Jaynes–Cummings–Hubbard model on the honeycomb lattice at filling 2

Each site of the infinite honeycomb lattice holds any number of photons a, and one two-level atom with lowering operator σ, so that n = a†a + σ†σ counts excitations. A site has 3 neighbours.
H = −Σ_⟨ij⟩ K_ij + Σ u_i, with K_ij = a_i†a_j + h.c. and u = −100(a†σ + σ†a).
Bound e, the lowest energy per site at mean density ⟨n⟩ = 2.

Bounds and percentage ranges are rounded outwards (lower ends down, upper ends up), and the tail's coefficients down. Gaps and other percentages come from the printed numbers.

Anderson's bound writes H as a sum of overlapping cluster Hamiltonians h, each at least its lowest level. A chemical potential handles the density: replacing u by v = u + 40n shifts e by 80. Each h conserves N = Σ n, so small N can be diagonalized (levels at or near the minimum are rounded down, to certified floors). For the tail of large N, h is bounded by a sum of one-site floors, since ±K_ij ≤ n_i + n_j, and a tangent to the lower polariton, −100√n, gives u ≥ −103 − (2500/103)n.
A bond has h = −K₁₂ + (1/3)(v₁ + v₂). For N = 0…6 the lowest levels are 0, −20.504, −40.075, −41.984, −42.4891, −41.328, −39.121. For whole n the floor is (437/103)n − 103/3 ≥ 4.1n − 103/3 on each end, so h ≥ 4.1N − 206/3, which is at least −39.9667 from N = 7 on. So e ≥ −80 + 3/2 × (−42.4891) ≥ −143.734.

For the star of bonds around a site, let h be 0.64u + 24.6n at the centre, plus the mean of 0.36u + 13.9n − 1.5K over its 3 neighbours. For N = 0…11 the lowest levels are 0, −39.409, −46.88, −54.283, −61.617, −64.196, −65.198, −65.839, −66.1421, −66.032, −65.63, −64.993, and none is below −64.153 from there to N = 30. For whole n the floor is 7.566n − 65.92 ≥ 1.2n − 65.92 on the centre and 1.2207n − 12.36 ≥ 1.2n − 12.36 on each of 3 tips, so h ≥ 1.2N − 103, which is at least −65.8 from N = 31 on. The stars add up to H with u replaced by u + 38.5n, so e ≥ −77 − 66.1421 ≥ −143.143.

Trial states bound e from above. The best Gutzwiller product of one-site states that was found has probabilities P(0), P(1), … ≈ <0.001, 0.179, 0.653, 0.157, 0.011, <0.001, … with |⟨a⟩| = 1.00 and |⟨σ⟩| = 0.36. From its unrounded amplitudes, on-site energy −139.6281 and hopping −3.0036 give e ≤ −142.631. Products of clusters of 2 sites, holding 1/3 of the bonds, give −142.684. Those of 3 sites, holding 4/9 of the bonds, give −142.704.

In the table, a cluster's bonds first have equal weights within a class, each with its share of its ends. Then each u, n and bond gets its own weight. The chemical potential is optimized for every entry. Sectors up to the listed N are certified one by one, on symmetric states, which hold the lowest level by Perron–Frobenius. Gaps from the reweighted bounds to −142.704 are relative to T = 3.02, the size of the hopping energy in the cluster product.
clusters | sites | N ≤ | states in the largest sector | e ≥ (equal) | e ≥ (reweighted) | gap | seconds
bonds | 2 | 18 | 37 | −143.734 | −143.734 | 34% | 0.05
pairs of adjacent bonds | 3 | 23 | 1082 | −143.366 | −143.330 | 21% | 1
stars | 4 | 30 | 12941 | −143.171 | −143.140 | 14% | 9

Once averaged over the lattice's symmetries, a state has the same ⟨n⟩, ⟨u⟩ and ⟨K⟩ throughout each class, and reweighting exploits that. The optimum of the equally weighted stars has these uncertified averages:
part | averages | its best share of the class's u or K
α: 1 site of degree 3 | ⟨n⟩ = 2.00, ⟨u⟩ = −139.80 | 0.64
β: 3 sites of degree 1 | ⟨n⟩ = 2.00, ⟨u⟩ = −140.20 | 0.36
3 bonds α–β | ⟨K⟩ = 2.11 | 1.00
After reweighting, ⟨u⟩ = −139.95 on sites and ⟨K⟩ = 2.13 on bonds. Leaving the weights of n or of u unoptimized gives −143.167 or −143.171. With all weights free, also making equivalent sites agree on every P(n) up to n = 5 gives −143.139. At the reweighted optimum (−143.140) the 4-site cluster has N = 8, and P(n) ≈ <0.001, 0.149, 0.708, 0.138, 0.005, <0.001, … on a site of degree 3, against <0.001, 0.173, 0.664, 0.154, 0.009, <0.001, … in the cluster product. Thus −143.139 ≤ e ≤ −142.704, and the Gutzwiller bound is too high by 2.4% to 17% of T.

With the hopping scaled by s, using reweighted pairs of adjacent bonds:
s | e ≥ | Gutzwiller e ≤
1/4 | −141.544 (limited by the tail) | −141.421
1/2 | −141.933 | −141.470
3/4 | −142.558 | −141.941
5/4 | −144.188 | −143.421
3/2 | −145.097 | −144.268
2 | −147.005 | −146.062
As e is concave in s, the true hopping energy at s = 1 is at least (−147.005 + 142.704)/1 = −4.301 and at most (−142.704 + 141.544)/0.75 < −1.546.